Completing the square for a sech-type well on the line

(a) A particle on the line has H = −d²/dx² + V with V = 4 sech²x − 20 sech⁴x (ħ²/2m = 1). E₀ is its lowest energy. Bound E₀ from below by factorizing H, and from above by a trial state.
(b) As in (a), with V = 4 sech²x − 36 sech⁴x.

Bounds are rounded outwards (lower ones down, upper ones up). Gaps, and the percentages by which bounds miss, come from the rounded numbers as printed.

(a) The ground state has no node, so work among even states. Put y = sech²x ∈ (0, 1], so that y′ = −2y tanh x, tanh²x = 1 − y and V = 4y − 20y².

For real W(x), integrating ‖ψ′ + Wψ‖² by parts gives H = A†A + U, with A = d/dx + W and U = V + W′ − W². As A†A ≥ 0, E₀ ≥ inf U, and a number lies under U if the difference can be written with no negative term.

With W = ay tanh x, U = (4 − 2a)y + (−a² + 3a − 20)y² + a²y³, and inf U is largest near a = 4.81. For W = 5y tanh x,
  W′ = 15y² − 10y and W² = 25y² − 25y³
  U = −6y − 30y² + 25y³
  U + 23/2 = 23/2 − 6y − 30y² + 25y³ = 25y(y − 9/10)² + 15(y − 7/8)² + 1/64 ≥ 0
so E₀ ≥ −23/2 = −11.5.

With W = (a + by) tanh x, U = −a² + (a² − 2ab + a − 2b + 4)y + (2ab − b² + 3b − 20)y² + b²y³, and inf U is largest near a = 3.30 and b = 1.80. For W = (131/40 + 73y/40) tanh x,
  W′ = 219y²/40 − 3y/8 and W² = 17161/1600 + 393y/320 − 13797y²/1600 − 5329y³/1600
  U = −17161/1600 + 767y/320 − 9443y²/1600 + 5329y³/1600
  U + 437/40 = (y − 11/12)²(1961/9600 + 5329y/1600) + (7667/276480 − 419y/15360) ≥ 0
so E₀ ≥ −437/40 = −10.925.

Upper bound. The mean energy of any trial state is at least E₀. The state ψ = (sech x)^a has ⟨yⁿ⁺¹⟩/⟨yⁿ⟩ = 2(a + n)/(2a + 2n + 1), and kinetic energy a²/(2a + 1). So ⟨H⟩ = a²/(2a + 1) + 8a/(2a + 1) − 80a(a + 1)/((2a + 1)(2a + 3)), which has a minimum near a = 4.73, and a = 19/4 gives E₀ ≤ 361/168 + 76/21 − 1748/105 = −9139/840 < −10.8797.

A more flexible state does better. Take ψ = (1 + 2y)φ with φ = (sech x)^(7/2), so that ψ′/φ = (−7/2 − 11y) tanh x. Averaging over the normalized φ², ⟨yⁿ⁺¹⟩/⟨yⁿ⟩ = (2n + 7)/(2(n + 4)), so ⟨y⟩ = 7/8, ⟨y²⟩ = 63/80, ⟨y³⟩ = 231/320 and ⟨y⁴⟩ = 429/640. Then
  norm = ⟨1 + 4y + 4y²⟩ = 1 + 7/2 + 63/20 = 153/20
  kinetic = ⟨49/4 + 259y/4 + 44y² − 121y³⟩ = 49/4 + 1813/32 + 693/20 − 27951/320 = 5187/320
  potential = ⟨4y − 4y² − 64y³ − 80y⁴⟩ = 7/2 − 63/20 − 231/5 − 429/8 = −3979/40
and E₀ ≤ (5187/320 − 3979/40)/(153/20) = −26645/2448 < −10.8843.

So −10.9250 ≤ E₀ ≤ −10.8843, a gap of 0.80% of the zero-point energy (5.11). Numerically (uncertified) E₀ ≈ −10.88685. On the same scale the lower bounds −11.5000 and −10.9250 miss it by 12% and 0.75%, and the upper bounds −10.8797 and −10.8843 by 0.14% and 0.050%. In the numerical state, and for the last W, ⟨A†A⟩ makes up 1% of E₀ + 437/40 and ⟨U + 437/40⟩ the other 99%.

(b) Put y = sech²x ∈ (0, 1], so that y′ = −2y tanh x, tanh²x = 1 − y and V = 4y − 36y².

With W = ay tanh x, U = (4 − 2a)y + (−a² + 3a − 36)y² + a²y³, and inf U is largest near a = 7.05. For W = (22y/3) tanh x,
  W′ = 22y² − 44y/3 and W² = 484y²/9 − 484y³/9
  U = −32y/3 − 610y²/9 + 484y³/9
  U + 76/3 = 76/3 − 32y/3 − 610y²/9 + 484y³/9 = (y − 11/12)²(724/27 + 484y/9) + 4(y − 241/288)² + 29/62208 ≥ 0
so E₀ ≥ −76/3 > −25.3334.

With W = (a + by) tanh x, U = −a² + (a² − 2ab + a − 2b + 4)y + (2ab − b² + 3b − 36)y² + b²y³, and inf U is largest near a = 4.97 and b = 2.39. For W = (99/20 + 12y/5) tanh x,
  W′ = 3y/20 + 36y²/5 and W² = 9801/400 − 297y/400 − 18y² − 144y³/25
  U = −9801/400 + 1957y/400 − 54y²/5 + 144y³/25
  U + 74/3 = 197/1200 + 1957y/400 − 54y²/5 + 144y³/25 = (y − 19/20)²(18/125 + 144y/25) + (5131/150000 − 323y/10000) ≥ 0
so E₀ ≥ −74/3 > −24.6667.

Upper bound. The state ψ = (sech x)^a has ⟨yⁿ⁺¹⟩/⟨yⁿ⟩ = 2(a + n)/(2a + 2n + 1), and kinetic energy a²/(2a + 1). So ⟨H⟩ = a²/(2a + 1) + 8a/(2a + 1) − 144a(a + 1)/((2a + 1)(2a + 3)), which has a minimum near a = 7.00, and a = 7 gives E₀ ≤ 49/15 + 56/15 − 2688/85 = −2093/85 < −24.6235.

So −24.6667 ≤ E₀ ≤ −24.6235, a gap of 0.59% of the zero-point energy (7.37). Numerically (uncertified) E₀ ≈ −24.62859. On the same scale the lower bounds −25.3334 and −24.6667 miss it by 9.6% and 0.52%, and the upper by 0.069%. In the numerical state, and for the last W, ⟨A†A⟩ makes up 1% of E₀ + 74/3 and ⟨U + 74/3⟩ the other 99%.